Lower bounds from spin-reflection positivity for a 14-site piece of the square lattice in the attractive Hubbard model

The sites, with one orbital each, lie on a square grid:

 1   2
 3   4   5   6   7
     8   9  10  11
    12  13  14

The 19 nearest-neighbour bonds are 1–2, 3–4–5–6–7, 8–9–10–11, 12–13–14, 1–3, 2–4, 4–8, 5–9, 6–10, 7–11, 8–12, 9–13 and 10–14. The Hamiltonian is H = −Σ tᵢⱼhᵢⱼ + U Σ nᵢ↑nᵢ↓, where hᵢⱼ = Σσ (c†ᵢσ cⱼσ + h.c.) hops along a bond. The hopping tᵢⱼ is −0.3 on the diagonals 1–4, 2–3, 2–5, 3–8, 4–9, 5–8, 5–10, 6–9, 6–11, 7–10, 8–13, 9–12, 9–14, 10–13 and 11–14, and 1 on the other bonds, with U = −6.

E(N) is the lowest energy of this finite lattice model with N electrons. We certify E(6) and its even neighbours.

Bounds are rounded outwards (lower ones down, upper ones up), unless marked ≈. Differences and percentages come from the printed numbers, and errors marked < are rounded up.

Every multiplet of 6 electrons has a state with three of each spin. Its amplitudes form a 364×364 matrix W, indexed by the up and down occupations a and b. H acts as L(W) = TW + WT + D∘W, where T is the one-body operator for three spinless fermions, ∘ multiplies entries and D(a, b) = −6a·b. So D is minus a Gram matrix.

Replacing a Hermitian W by |W| can't raise that term and changes no other, so some lowest state has W₀ ⪰ 0 (Lieb). If W ≻ 0 and L(W) ⪰ eW, then E(6) tr(W₀W) = tr(W₀L(W)) ≥ e tr(W₀W). This matrix form of Barta's bound needs only 364×364 factorizations for 132,496 amplitudes. The one-electron levels are −2.314, −1.851, −1.693, −1.248, −1.021, −0.830, −0.536, −0.279, −0.057, 0.584, 1.069, 1.925, 2.543 and 3.707. W = 1 has L(W) = 2T − 18, so the lowest three give e ≈ 2×(−5.858) − 18 = −29.716. The best determinant found gives −21.28424 and a converged Lanczos vector −22.20651. Errors below are measured from the latter, as shares of the correlation energy between the two, 0.92227.

The matrix exp(−βT) is a number-projected BCS state, and multiplying its entries by exp(−gD), a Gutzwiller factor, keeps it positive. With tr W² = 1 and δ = 10⁻⁷ added to the diagonal, the largest e and the Rayleigh quotient bracket E(6) (a dash is below −100):

β | g = 0 | g = 0.05 | g = 0.1 | g = 0.2 | g = 0.3
0.15 | [−25.7, −20.9] | [−26.5, −20.4] | [−27.2, −19.9] | [−28.3, −19.1] | [−28.9, −18.6]
0.3 | [−30.8, −21.68] | [−24.3, −21.50] | [−25.3, −21.0] | [−27.0, −19.9] | [−28.1, −19.1]
0.4 | [−53, −21.57] | [−23.4, −21.76] | [−24.4, −21.46] | [−26.3, −20.3] | [−27.7, −19.4]
0.7 | [–, −20.5] | [−38, −21.64] | [−23.4, −21.92] | [−24.7, −21.1] | [−26.5, −19.9]
1.5 | [–, −18.3] | [−55, −20.1] | [−31.5, −21.34] | [−25.1, −21.56] | [−25.3, −20.5]
3 | [–, −16.7] | [−65, −18.6] | [−40, −20.0] | [−29.0, −21.23] | [−27.4, −20.6]

The best lower bound here, at β = 0.4 and g = 0.05, errs by 129%, and the best upper bound, at β = 0.7 and g = 0.1, by 31%. Lanczos vectors grown from W = 1 needn't be positive, so δ is tuned for their lower bounds.

steps | least eigenvalue of W | δ | E(6) ≥ | error | E(6) ≤ | error
4 | −0.01 | 0.03 | −24.14 | 210% | −21.735 | 51%
8 | −0.005 | 0.03 | −23.80 | 173% | −22.059 | 16%
12 | −0.009 | 0.1 | −26.11 | 423% | −22.165 | 4.5%
16 | −0.003 | 0.03 | −25.51 | 358% | −22.1974 | 0.99%
24 | 2×10⁻⁴ | 0.001 | −22.90 | 75% | −22.20601 | 0.054%
32 | 7×10⁻⁵ | 10⁻⁴ | −22.52 | 34% | −22.20648 | 0.0033%
48 | 6×10⁻⁵ | 10⁻⁵ | −22.2161 | 1.0% | −22.20651 | <0.002%

After 136 Lanczos steps, W's eigenvalues begin 0.484, 0.320, 0.270, 0.232 and 0.191. With δ = 10⁻⁹ it proves −22.20653 ≤ E(6) ≤ −22.20651, in 0.9 s. Other sectors go the same way.

N | size of W | free electrons | E(N) ≥ | E(N) ≤ | E(N) − E(N − 2)
2 | 14 | −4.628 | −7.6063 | −7.6062 | –
4 | 91 | −8.330 | −15.0159 | −15.0158 | [−7.4097, −7.4095]
6 | 364 | −11.716 | −22.2066 | −22.2065 | [−7.1908, −7.1906]
8 | 1001 | −14.212 | −29.1823 | −29.1822 | [−6.9758, −6.9756]

So at N = 6 the next pair costs 0.2148 to 0.2152 more than the last, against 0.890 for free electrons.